Bottom of the lowest band, from local energies, in a hexagonal lattice with space group P6cc

A particle in the infinite continuum has H = −∇² + V, where

V = 3 C₁ + 2.5 C₂
C₁ = sin 2z
C₂ = [cos(3x − 2y) − cos(3x − y) − cos(2x − 3y) + cos(2x + y) + cos(x − 3y) − cos(x + 2y)] cos z

The coordinates are the phases bᵢ·r of the cell's reciprocal basis, so ∇² = ∂x² + ∂x∂y + ∂y² + 1.5∂z², with energies in units of ħ²b₁²/2m. Reciprocal vectors G = (h, j, l) have integer entries, and |G|² = h² + hj + j² + 1.5l². Bound the least energy E₀, which is measured from V's mean.

Bounds are rounded outwards (lower ones down, upper ones up). Percentages come from the printed numbers.

Term by term V ≥ −(3×1 + 2.5×6) = −18, and subdividing the cell proves V ≥ v = −11.1. To improve on E₀ ≥ −11.1, write H = (∇ + ∇S)†·(∇ + ∇S) + ε, with S real and periodic. Here ε = V + ∇²S − |∇S|² is the local energy of exp(−S). The first term is nonnegative and annihilates exp(−S), so min ε ≤ E₀ ≤ max ε (Barta).

Build S from C₁ and C₂. Each symmetrized wave C below has −∇²C = tC, so its coefficient in ∇Cᵢ·∇Cⱼ is that in CᵢCⱼ times (tᵢ + tⱼ − t)/2.

wave | t | size at most
C₁ | 6 | 1
C₂ | 8.5 | 6
C₃ = cos x + cos y + cos(x − y) | 1 | 3
C₄ = cos(2x − y) + cos(x − 2y) + cos(x + y) | 3 | 3
C₅ = cos 2z | 6 | 1
C₆ = cos(3x − 2y) + cos(3x − y) + cos(2x − 3y) + cos(2x + y) + cos(x − 3y) + cos(x + 2y) | 7 | 6
C₇ = [cos x + cos y + cos(x − y)] cos 2z | 7 | 3
C₈ = [cos(3x − 2y) − cos(3x − y) − cos(2x − 3y) + cos(2x + y) + cos(x − 3y) − cos(x + 2y)] sin z | 8.5 | 6
C₉ = [cos(2x − y) + cos(x − 2y) + cos(x + y)] cos 2z | 9 | 3
C₁₀ = cos(4x − 2y) + cos(2x − 4y) + cos(2x + 2y) | 12 | 3
C₁₁ = [cos(3x − 2y) + cos(3x − y) + cos(2x − 3y) + cos(2x + y) + cos(x − 3y) + cos(x + 2y)] cos 2z | 13 | 6
C₁₂ = cos 4x + cos 4y + cos(4x − 4y) | 16 | 3
C₁₃ = [cos(4x − 2y) + cos(2x − 4y) + cos(2x + 2y)] cos 2z | 18 | 3
C₁₄ = [cos(3x − 2y) − cos(3x − y) − cos(2x − 3y) + cos(2x + y) + cos(x − 3y) − cos(x + 2y)] sin 3z | 20.5 | 6
C₁₅ = cos(5x − 4y) + cos(5x − y) + cos(4x − 5y) + cos(4x + y) + cos(x − 5y) + cos(x + 4y) | 21 | 6
C₁₆ = [cos 4x + cos 4y + cos(4x − 4y)] cos 2z | 22 | 3
C₁₇ = cos 4z | 24 | 1
C₁₈ = cos 5x + cos 5y + cos(5x − 5y) | 25 | 3
C₁₉ = cos(6x − 3y) + cos(3x − 6y) + cos(3x + 3y) | 27 | 3
C₂₀ = [cos(5x − 4y) + cos(5x − y) + cos(4x − 5y) + cos(4x + y) + cos(x − 5y) + cos(x + 4y)] cos 2z | 27 | 6
C₂₁ = cos(6x − 4y) + cos(6x − 2y) + cos(4x − 6y) + cos(4x + 2y) + cos(2x − 6y) + cos(2x + 4y) | 28 | 6
C₂₂ = [cos 5x + cos 5y + cos(5x − 5y)] cos 2z | 31 | 3
C₂₃ = [cos(6x − 3y) + cos(3x − 6y) + cos(3x + 3y)] cos 2z | 33 | 3
C₂₄ = [cos(6x − 4y) + cos(6x − 2y) + cos(4x − 6y) + cos(4x + 2y) + cos(2x − 6y) + cos(2x + 4y)] cos 2z | 34 | 6

C₁² = 1/2 − (1/2) C₁₇, so |∇C₁|² = 3 + 3 C₁₇
C₁C₂ = (1/2) C₈ + (1/2) C₁₄, so ∇C₁·∇C₂ = (3/2) C₈ − (3/2) C₁₄
C₂² = 3/2 − (1/2) C₃ − (1/2) C₄ + (3/2) C₅ + (1/2) C₆ − (1/2) C₇ − (1/2) C₉ − (1/2) C₁₀ + (1/2) C₁₁ − (1/2) C₁₂ − (1/2) C₁₃ + (1/2) C₁₅ − (1/2) C₁₆ − (1/2) C₁₈ − (1/2) C₁₉ + (1/2) C₂₀ + (1/4) C₂₁ − (1/2) C₂₂ − (1/2) C₂₃ + (1/4) C₂₄, so |∇C₂|² = 51/4 − 4 C₃ − (7/2) C₄ + (33/4) C₅ + (5/2) C₆ − (5/2) C₇ − 2 C₉ − (5/4) C₁₀ + C₁₁ − (1/4) C₁₂ + (1/4) C₁₃ − C₁₅ + (5/4) C₁₆ + 2 C₁₈ + (5/2) C₁₉ − (5/2) C₂₀ − (11/8) C₂₁ + (7/2) C₂₂ + 4 C₂₃ − (17/8) C₂₄

For S = s₁C₁ + s₂C₂, ε has mean −3 s₁² − 12.75 s₂², and its terms include C₁ times 3 − 6 s₁ and C₂ times 2.5 − 8.5 s₂.

The coefficients 0.5 and 5/17 would make ∇²S cancel V. Tuned for a term-by-term estimate, S = 0.054 C₁ + 0.15 C₂ gives
ε = −0.295623 + 2.676 C₁ + 1.225 C₂ + 0.09 C₃ + 0.07875 C₄ − 0.185625 C₅ − 0.05625 C₆ + 0.05625 C₇ − 0.0243 C₈ + 0.045 C₉ + 0.028125 C₁₀ − 0.0225 C₁₁ + 0.005625 C₁₂ − 0.005625 C₁₃ + 0.0243 C₁₄ + 0.0225 C₁₅ − 0.028125 C₁₆ − 0.008748 C₁₇ − 0.045 C₁₈ − 0.05625 C₁₉ + 0.05625 C₂₀ + 0.0309375 C₂₁ − 0.07875 C₂₂ − 0.09 C₂₃ + 0.0478125 C₂₄.
The waves add up to at most 13.752 in size, so E₀ ≥ −14.05, which is no better than v.

Tuned for the true minimum, S = 0.29 C₁ + 0.19 C₂ gives
ε = −0.712575 + 1.26 C₁ + 0.885 C₂ + 0.1444 C₃ + 0.12635 C₄ − 0.297825 C₅ − 0.09025 C₆ + 0.09025 C₇ − 0.1653 C₈ + 0.0722 C₉ + 0.045125 C₁₀ − 0.0361 C₁₁ + 0.009025 C₁₂ − 0.009025 C₁₃ + 0.1653 C₁₄ + 0.0361 C₁₅ − 0.045125 C₁₆ − 0.2523 C₁₇ − 0.0722 C₁₈ − 0.09025 C₁₉ + 0.09025 C₂₀ + 0.0496375 C₂₁ − 0.12635 C₂₂ − 0.1444 C₂₃ + 0.0767125 C₂₄.
Subdivision proves −4.40 ≤ ε ≤ 4.1 everywhere.

Since min ε is concave in S, it can be maximized numerically, and then proved by subdivision. The listed waves join S in order of their terms' sizes in the last ε above. The shortfall is measured from the upper end of −2.067 ≤ E₀ ≤ −2.066, which Ritz's method and a Schur complement give in 454 fully symmetric functions (the ground state is positive, so it has that symmetry).

waves in S | rounded coefficients of C₁, C₂ | E₀ ≥ | relative shortfall | time
C₁ and C₂ | 0.30, 0.19 | −4.39 | 112% | 0.5 s
+ C₈, C₁₄ | 0.23, 0.19 | −4.33 | 110% | 1.8 s
+ C₆, C₂₀, C₂₄ | 0.31, 0.24 | −3.65 | 77% | 1.2 s
+ C₃, C₄, C₅, C₂₂, C₂₃ | 0.39, 0.22 | −3.05 | 48% | 0.9 s
+ C₇, C₉, C₁₀, C₁₁, C₁₂, C₁₃, C₁₅, C₁₆, C₁₇, C₁₈, C₁₉, C₂₁ | 0.39, 0.25 | −2.64 | 28% | 1.2 s

Second-order perturbation theory gives −3²×(1/2)/6 − 2.5²×(3/2)/8.5 ≈ −1.853, which is provably too high, by about 10% of |E₀|.

Scale V by λ, and compare the first row's bound and relative shortfall with those of the Schur complement on the 11 functions of least t, which lowers λV among the rest to a floor proved afresh for each λ. Barta's bounds use the unrounded coefficients.

λ | E₀ at most | floor of λV | rounded coefficients in S | Barta | Schur
0.25 | −0.11728 | −2.77 | 0.11, 0.067 | −0.440 (275%) | −0.11744 (0.14%)
1 | −2.066 | −11.1 | 0.30, 0.19 | −4.39 (112%) | −3.10 (50%)
4 | −23.0 | −44.3 | 0.62, 0.46 | −28.2 (23%) | −38.3 (67%)
16 | −132.6 | −177 | 1.2, 1.0 | −141.5 (6.7%) | −192 (45%)

Barta's bound is the higher only at λ = 4 and 16.